The anatomy of a DQG certificate for SiP⁻ at 3.4 Å, (8e, 7o)

The bond is stretched from 2.00 to 3.4 Å. H is the Coulomb Hamiltonian of 8 electrons in the 7 natural orbitals of a ¹A₁ CASSCF/def2-SVP solution, with 11 inner orbitals (7 a₁, 2 b₁, 2 b₂) kept full. This finite model is defined by its integrals in double precision, and its lower bounds say nothing about the continuum.

Orbitals (C2v labels; main atomic weights):
1 (a₁): Si 3sσ
2 (a₁): σ; P 3p 65%, Si 3p 33%
3 (b₁), 4 (b₂): π; P 3p 55%, Si 3p 44%
5 (b₁), 6 (b₂): π*; Si 3p 55%, P 3p 44%
7 (a₁): σ*; Si 3p 64%, P 3p 31%

The determinant Φ with occupations |2222000⟩ lies at −629.1513 hartree. E is H's lowest singlet eigenvalue, in millihartree (mEh) from there, and −E will be called the correlation energy. Which spin and symmetry blocks of the D, Q and G conditions carry the lower bound, and which squares hold its slack?

Energy bounds are rounded outwards (lower ones down, upper ones up). The gaps and percentages that follow come from the printed numbers, except the channels' shares in Φ and Ψ, which are rounded to add up to 100%.

⟨H⟩ is linear in the one- and two-electron density matrices (the moments), so its minimum under conditions that every state obeys is a lower bound, here certified in interval arithmetic. The minimizing moments are called the optimum. With annihilators a, occupations n = a†a and their total N, ⟨B†B⟩ ≥ 0 for any linear combination B of monomials aa (D), a†a† (Q) or a†a (G). For aaa (T1) or a†aa (T2), the three-electron terms cancel in ⟨B†B + BB†⟩ ≥ 0. T2′ is ⟨B†B + CC†⟩ ≥ 0, where C is of type a†aa and B adds single annihilators to it. The moments are spin-invariant, and obey the sum rules ⟨X(N − 8)⟩ = ⟨XS_z⟩ = 0 for X = 1 or a†a. So the 8 electrons form 10 singlet and 18 triplet pairs, and the 6 holes 6 and 9. The singlet operators are P(p,q) = (a_p↑a_q↓ + a_q↑a_p↓)/√2, P(p,p) = a_p↑a_p↓ and C(p,q) = (a†_p↑a_q↑ + a†_p↓a_q↓)/√2, and the triplets are represented by R(p,q) = a_p↑a_q↑ and M(p,q) = a†_p↑a_q↓. Each condition thus splits into a singlet and a triplet channel, which are matrices with a row for each operator.

Full CI (142 ¹A₁ functions) gives a state Ψ with the leading weights |2222000⟩ 0.315, |2211110⟩ 0.161, |2202200⟩ 0.134, |2220020⟩ 0.134, |2200220⟩ 0.064, |2112101⟩ 0.039 and occupations 1.993, 1.746, 1.285, 1.285, 0.716, 0.716, 0.260. With such a weight, Φ may lie well above the Hartree–Fock determinant, which would make relative gaps look smaller. Ψ proves E ≤ −244.85 and is numerically exact, so a lower bound's gap to that is its own slack. DQG gives E ≥ −259.76 in 0.06 s, a gap of 14.91 mEh, or 6.1% of the correlation energy.

The multipliers found write H − L = Σ w B†B, with L the bound and w ≥ 0 in mEh, up to the sum rules and the spin average. So in Φ the squares add up to −L = 259.76 mEh. These are the largest, with the leading terms of each normalized B (all such details are uncertified).
block | terms of B that annihilate Φ | its other terms | w | ⟨B†B⟩ in Φ | product
G singlet A₁ | 0.49 C(2,7) + 0.42 C(3,5) + 0.42 C(4,6) + … | 0.34 C(5,3) + 0.34 C(6,4) + 0.27 C(1,1) + 0.21 C(7,2) − 0.16 C(2,2) + … | 624 | 0.28 | 175
Q singlet A₁ | 0.41 P†(3,5) + 0.41 P†(4,6) − 0.37 P†(3,3) + … | −0.25 P†(5,5) − 0.25 P†(6,6) − 0.15 P†(7,7) | 117 | 0.15 | 17.6
Q singlet A₁ | 0.94 P†(1,1) + 0.16 P†(1,2) + … | 0.10 P†(7,7) + 0.10 P†(5,5) + 0.10 P†(6,6) | 464 | 0.028 | 13.0
Q singlet A₁ | 0.46 P†(3,3) − 0.46 P†(4,4) − 0.44 P†(3,5) + … | 0.30 P†(5,5) − 0.30 P†(6,6) | 59.1 | 0.18 | 10.6
That is 83% of the sum.

In Ψ they add up to the gap, and the bound would be exact if every B annihilated Ψ. These are the largest there.
block | terms of B that annihilate Φ | its other terms | w | ⟨B†B⟩ in Ψ | product
G singlet A₁ | 0.49 C(2,7) + 0.42 C(3,5) + 0.42 C(4,6) + … | 0.34 C(5,3) + 0.34 C(6,4) + 0.27 C(1,1) + 0.21 C(7,2) − 0.16 C(2,2) + … | 624 | 0.012 | 7.49
G triplet A₁ | 0.74 M(2,7) + 0.36 M(2,2) + 0.31 M(1,2) + … | −0.22 M(7,2) − 0.04 M(5,3) − 0.04 M(6,4) | 54.3 | 0.019 | 1.03
G triplet A₁ | 0.66 M(1,2) + 0.44 M(7,7) − 0.39 M(1,7) + … | 0.02 M(7,1) − 0.02 M(7,2) | 65.3 | 0.014 | 0.914
G singlet A₁ | 0.77 C(2,7) − 0.39 C(3,5) − 0.39 C(4,6) + … | 0.15 C(2,2) + 0.13 C(7,2) − 0.07 C(3,3) − 0.07 C(4,4) − 0.07 C(1,1) + … | 12.0 | 0.037 | 0.444
That is 66% of the sum.

Each channel's share of those two sums, over all its squares before rounding, and the bound without it:
channel | rows | in Φ | in Ψ | E ≥ without it | factor on the gap
D singlet | 28 | 2% | 1% | −260.35 | ×1.04
D triplet | 21 | < 1% | < 1% | −259.76 | ×1.00
Q singlet | 28 | 26% | 14% | −293.1 | ×3.24
Q triplet | 21 | < 1% | 2% | −259.82 | ×1.00
G singlet | 49 | 71% | 67% | −1200 | ×64.1
G triplet | 49 | 1% | 16% | −265.6 | ×1.39

Without the G singlet, the optimum violates G, for example on orbitals 3, 4 [π] and 5, 6 [π*]. Take B₁ = a†₅↑a₃↑, B₂ = a†₄↑a₆↑ and B₃ = a†₄↓a₆↓.
rounded mean of | Ψ | optimum
B₁†B₁ = n₃↑(1−n₅↑) = n₃↑ − n₃↑n₅↑ | 0.565 | 0.544
B₂†B₂ = (1−n₄↑)n₆↑ = n₆↑ − n₄↑n₆↑ | 0.281 | 0.438
B₃†B₃ = (1−n₄↓)n₆↓ = n₆↓ − n₄↓n₆↓ | 0.281 | 0.438
B₁†B₂ = a†₃↑a₅↑a†₄↑a₆↑ = a†₃↑a†₄↑a₆↑a₅↑ | 0.096 | −0.494
B₁†B₃ = a†₃↑a₅↑a†₄↓a₆↓ = a†₃↑a†₄↓a₆↓a₅↑ | −0.126 | −0.492
B₂†B₃ = a†₆↑a₄↑a†₄↓a₆↓ = −a†₄↓a†₆↑a₆↓a₄↑ | −0.035 | −0.001
For B = B₁ + B₂ + B₃, the last column gives ⟨B†B⟩ = 0.544 + 0.438 + 0.438 − 2×0.494 − 2×0.492 − 2×0.001 = −0.554, against 0.997 in Ψ.

Without the Q singlet, the optimum violates Q, for example on orbitals 1 [Si 3sσ], 3 [π] and 5 [π*]. Take B₁ = a†₅↑a†₅↓, B₂ = a†₃↑a†₃↓ and B₃ = a†₁↑a†₁↓.
rounded mean of | Ψ | optimum
B₁†B₁ = (1−n₅↑)(1−n₅↓) = 1 − n₅↑ − n₅↓ + n₅↑n₅↓ | 0.525 | 0.522
B₂†B₂ = (1−n₃↑)(1−n₃↓) = 1 − n₃↑ − n₃↓ + n₃↑n₃↓ | 0.240 | 0.200
B₃†B₃ = (1−n₁↑)(1−n₁↓) = 1 − n₁↑ − n₁↓ + n₁↑n₁↓ | 0.003 | 0.043
B₁†B₂ = a₅↓a₅↑a†₃↑a†₃↓ = a†₃↑a†₃↓a₅↓a₅↑ | −0.353 | −0.309
B₁†B₃ = a₅↓a₅↑a†₁↑a†₁↓ = a†₁↑a†₁↓a₅↓a₅↑ | −0.015 | −0.154
B₂†B₃ = a₃↓a₃↑a†₁↑a†₁↓ = a†₁↑a†₁↓a₃↓a₃↑ | 0.010 | −0.074
For B = B₁ + B₂ + B₃, the last column gives ⟨B†B⟩ = 0.522 + 0.200 + 0.043 − 2×0.309 − 2×0.154 − 2×0.074 = −0.309, against 0.052 in Ψ.

Without the G triplet, the optimum violates G, for example on orbitals 5, 6 [π*]. Take B₁ = a†₆↑a₆↓ and B₂ = a†₅↑a₅↓.
rounded mean of | Ψ | optimum
B₁†B₁ = (1−n₆↑)n₆↓ = n₆↓ − n₆↑n₆↓ | 0.118 | 0.015
B₂†B₂ = (1−n₅↑)n₅↓ = n₅↓ − n₅↑n₅↓ | 0.118 | 0.015
B₁†B₂ = a†₆↓a₆↑a†₅↑a₅↓ = a†₅↑a†₆↓a₆↑a₅↓ | −0.065 | −0.070
In the last column the cross term's size exceeds the Cauchy–Schwarz limit √(0.015×0.015) = 0.015. For B = B₁ + B₂, ⟨B†B⟩ = 0.015 + 0.015 − 2×0.070 = −0.110, against 0.106 in Ψ.

Without the D singlet, the optimum violates D, for example on orbitals 3 [π], 5 [π*] and 7 [σ*]. Take B₁ = a₃↓a₃↑, B₂ = a₅↓a₅↑ and B₃ = a₇↓a₇↑.
rounded mean of | Ψ | optimum
B₁†B₁ = n₃↑n₃↓ | 0.525 | 0.531
B₂†B₂ = n₅↑n₅↓ | 0.240 | 0.186
B₃†B₃ = n₇↑n₇↓ | 0.070 | 0.103
B₁†B₂ = a†₃↑a†₃↓a₅↓a₅↑ | −0.353 | −0.312
B₁†B₃ = a†₃↑a†₃↓a₇↓a₇↑ | −0.009 | −0.065
B₂†B₃ = a†₅↑a†₅↓a₇↓a₇↑ | 0.007 | −0.018
For B = B₁ + 2B₂ + B₃, the last column gives ⟨B†B⟩ = 0.531 + 4×0.186 + 0.103 − 4×0.312 − 2×0.065 − 4×0.018 = −0.072, against 0.153 in Ψ.

Dropping a single symmetry block of G gives these lower bounds, and factors on the gap.
symmetry | rows | singlet | triplet
A₁ | 17 | −1200 (×64.1) | −265.6 (×1.39)
A₂ | 8 | −261.23 (×1.10) | −259.76 (×1.00)
B₁ | 12 | −263.03 (×1.22) | −259.76 (×1.00)
B₂ | 12 | −263.03 (×1.22) | −259.76 (×1.00)

Adding three-index channels to DQG, one at a time:
added | rows | E ≥ | gap closed | seconds
T1 doublet | 112 | −256.06 | 25% | 0.1
T1 quartet | 35 | −259.72 | 0.3% | 0.07
T2′ doublet | 350 | −249.62 | 68% | 0.4
T2′ quartet | 147 | −256.03 | 25% | 0.1
all four | 644 | −249.61 | 68% | 0.6